Moment hierarchy for the mixed-field Ising antiferromagnet on the star lattice, J = (1, 1), g = 0.8, h = 1.2

Spins 1/2 with Pauli matrices X, Y, Z sit on the infinite star lattice (3.12²). Its 2D cell has six sites (A1 to A6), and A6(0,−1) is A6 shifted by (0,−1) cells. Each cell's nine bonds form two symmetry classes:
class 1, J₁ = 1: A1–A2, A1–A3, A2–A3, A4–A5, A4–A6, A5–A6 (making triangles)
class 2, J₂ = 1: A1–A6(0,−1), A2–A4, A3–A5(−1,0) (making dimers)
H = Σ J ZᵢZⱼ − h Σ Xᵢ − g Σ Zᵢ counts each bond once, with g = 0.8 and h = 1.2. Bound the ground-state energy per site, e.

Bounds and proved ranges are rounded outwards (lower ends down, upper ends up). Gaps and percentages come from the printed numbers.

Let z₁, z₂ be the means of ⟨ZZ⟩ over each class, x that of ⟨X⟩ over the sites and m that of ⟨Z⟩ over the sites. Then e = z₁ + 0.5 z₂ − 1.2 x − 0.8 m. A site's X term anticommutes with its half of its bonds plus its Z term, of norm 2.3. Their squares add, so e ≥ −√(1.2² + 2.3²) ≥ −2.5943.

Any state bounds e from above. These repeat a unit along the given cell vectors, perhaps with commuting or disjoint gates on top, so that interval arithmetic can evaluate them on the infinite lattice.
optimized unit | repeated by | e ≤
six unentangled spins | (1,0) (0,1) | −1.3659
six spins with 9 commuting gates exp(−iθSᶻSᶻ), one a bond, in local axes | (1,0) (0,1) | −1.4766
one 15-site and one 9-site cluster | (2,0) (0,2) | −1.4650
two 12-site clusters joined by five 4-site gates | (2,−2) (1,1) | −1.5063

The matrix ⟨P†Q⟩ over any list of operators is positive semidefinite in every state. A ground state averaged over symmetries keeps its energy, so entries can be equated under translations and 12 point operations, and many vanish or coincide by spin symmetries and time reversal. Optimizing over the remaining entries, or moments, is a semidefinite program, whose dual certificate is verified in interval arithmetic. The list is centred on A1, with 1 included, and reach is the sum of an operator's sites' distances from the centre, in bonds. For example, with A1, A2, A6(0,−1), A3 as sites 0 to 3, the matrix's real part includes
P \ Q | Z₀ | Z₁ | Z₂ | Z₃ | iY₀
Z₀ | 1 | z₁ | z₂ | z₁ | x
Z₁ | z₁ | 1 | ⟨Z₁Z₂⟩ | z₁ | 0
Z₂ | z₂ | ⟨Z₁Z₂⟩ | 1 | ⟨Z₁Z₂⟩ | 0
Z₃ | z₁ | z₁ | ⟨Z₁Z₂⟩ | 1 | 0
iY₀ | x | 0 | 0 | 0 | 1

rung | operators added (how many) | moments | e ≥ | relative gap to −1.5063 | uncertified z₁, z₂, x, m | seconds
1 | X, Y, Z to reach 1 (12); H's own bond strings to reach 1 (3) | 20 | −1.5696 | 4.2% | −0.29, −0.53, 0.76, 0.13 | <0.1
2 | X, Y, Z to reach 3 (42); H's own bond strings to reach 4 (9) | 127 | −1.5425 | 2.4% | −0.28, −0.47, 0.77, 0.14 | <0.1
3 | other Pauli strings on bonds to reach 3 (64) | 556 | −1.5156 | 0.62% | −0.23, −0.40, 0.81, 0.14 | 0.5
4 | products of spins two steps apart to reach 2 (54) | 957 | −1.5141 | 0.52% | −0.22, −0.39, 0.82, 0.14 | 0.9
5 | three-spin products to reach 2 (81) | 1282 | −1.5136 | 0.48% | −0.22, −0.39, 0.82, 0.14 | 2
6 | X, Y, Z to reach 5 (102); H's own bond strings to reach 6 (17); other Pauli strings on bonds to reach 4 (72); products of spins two steps apart to reach 4 (126); three-spin products to reach 3 (189) | 6777 | −1.5122 | 0.39% | −0.22, −0.38, 0.82, 0.15 | 94
Three-spin products live on connected triples.

Starting from rung 5's −1.5136, each group of operators is either dropped or extended by one shell, and the extensions' gains were used to choose rung 6:
operators | e ≥ if dropped | next reach (how many) | moments | e ≥ if extended
X, Y, Z | −1.5175 | 4 (66) | 2023 | −1.5129
H's own bond strings | −1.5137 | 5 (15) | 1471 | −1.5135
other Pauli strings on bonds | −1.5145 | 4 (72) | 1451 | −1.5135
products of spins two steps apart | −1.5140 | 3 (72) | 1479 | −1.5135
three-spin products | −1.5141 | 3 (189) | 1786 | −1.5134
Dropping X, Y, Z costs most, 0.0039 or 53% of that rung's gap. Of the extensions that were run, that of X, Y, Z gains most, 0.0007 or 9.6% of that rung's gap. Adding other Pauli strings on bonds gained 0.0269 at first, but only 0.0009 of that is lost by dropping them now.

Rung 6 raises the −2.5943 found by hand to −1.5122, with a separate certificate that isn't printed. So −1.5122 ≤ e ≤ −1.5063, which is 0.1404 to 0.1463 below the unentangled state's −1.3659. Diagonalizing 12 sites with periods (1,0) (1,−2) gives an uncertified −1.5166, which the lower bound rules out for the infinite lattice. Minimizing and maximizing a mean under rung 5 and e ≤ −1.5063 bounds it too.
symmetry-averaged mean | rung 6, uncertified | best trial state | proved range
z₁ | −0.220 | −0.211 | −0.263 to −0.173
z₂ | −0.382 | −0.353 | −0.491 to −0.281
x | 0.821 | 0.834 | not run
m | 0.145 | 0.148 | 0.093 to 0.197
ZZ on A1–A4 (2 steps) | 0.156 | not run | 0.105 to 0.216
ZZ on A1–A5 (3 steps) | −0.028 | not run | −0.232 to 0.135
ZZ on A1–A2(0,−1) (3 steps) | −0.067 | not run | −0.167 to 0.033
ZZ on A1–A2(−1,0) (4 steps) | 0.056 | not run | not run
ZZ on A1–A1(0,1) (4 steps) | 0.058 | not run | not run

At other values of g, rung 5 and a state with commuting gates, its repeating unit and angles chosen afresh for each row, give these bounds, beside the rung's uncertified means:
g | e ≥ | e ≤ | relative gap | z₁ | z₂ | x | m | ZZ on A1–A4
0.2 | −1.4594 | −1.4219 | 2.6% | −0.25 | −0.45 | 0.82 | 0.04 | 0.16
0.4 | −1.4702 | −1.4328 | 2.6% | −0.24 | −0.44 | 0.82 | 0.07 | 0.16
0.6 | −1.4883 | −1.4510 | 2.6% | −0.23 | −0.42 | 0.82 | 0.11 | 0.16
1 | −1.5462 | −1.5097 | 2.4% | −0.21 | −0.35 | 0.82 | 0.18 | 0.17
1.2 | −1.5861 | −1.5505 | 2.3% | −0.19 | −0.31 | 0.82 | 0.22 | 0.17
1.6 | −1.6881 | −1.6558 | 2.0% | −0.13 | −0.22 | 0.82 | 0.29 | 0.19